Onsager's bound for 50 line charges in an anisotropic harmonic trap

50 classical line charges (or point vortices) move in a plane: 25 of kind A (charge q = 1) and 25 of kind B (charge q = 8). A pair at distance r has the energy −qq′ ln r, and the trap gives each particle q(x² + 2y²)/2. Enclose the lowest energy E₀.

Bounds are rounded outwards (lower ones down, upper ones up). Gaps come from the printed bounds, and shares of the gap are rounded so that they add up.

Onsager's idea is to smear each charge over a disc of radius a. By Newton's theorem that can only lower the repulsions, and it adds the self-energy q²(1/8 − ½ ln a). The result is a charged fluid, whose energy is convex in its density, so it can't lie below the fluid's equilibrium.

The fluid. A uniform ellipse with charge Q = 225 and semi-axes X, Y has the inner field 2Q(x/X, y/Y)/(X + Y). To cancel the trap it needs X(X + Y) = 450 and Y(X + Y) = 225. So (X + Y)² = 675, X = 17.3205 and Y = 8.6603. Its energy is Q²[3/8 − ½ ln((X + Y)/2)] = 50625[3/8 − ¼ ln(675/4)] = −45922.17.

Smearing also raises a particle's trap energy by (3/8)qa². The two costs are least at a² = (2/3)q, when the disc has the fluid's density, and then total q²(3/8 − ½ ln a). The table uses the unrounded a.
kind | a | cost each | cost in all
A | 0.8165 | 0.47637 | 11.91
B | 2.3094 | −2.78362 | −69.59
Subtracting (−57.68) gives E₀ ≥ −45864.49.

The best of 300 numerical descents gives −45864.49 ≤ E₀ ≤ −45861.50. Smearing adds 270.8 to each of its second moments Σqx², which the table compares with the fluid's.
axis | fluid's edge | farthest particle | fluid's moment | crystal's | smeared crystal's
x | 17.32 | 15.87 | 16875 | 16602 | 16873
y | 8.66 | 8.13 | 4219 | 3949 | 4220

Overlapping discs account for 11.4% of the gap (uncertified, from unrounded values): 6 AA pairs within 1.63, the closest at 1.33 (0.3%); 53 AB pairs within 3.13, the closest at 2.72 (2.7%) and 42 BB pairs within 4.62, the closest at 4.07 (8.4%). The rest is the smeared crystal's energy above the fluid's. Relative to Σq² = 1625, the gap is 0.18%. Other shapes, each at its best size, do no better:
smearing | lower bound | gap
hollow rings | −45943.0 | 5.0%
Gaussian clouds | −45895.9 | 2.1%
discs of one radius, 2.194 | −45893.1 | 1.9%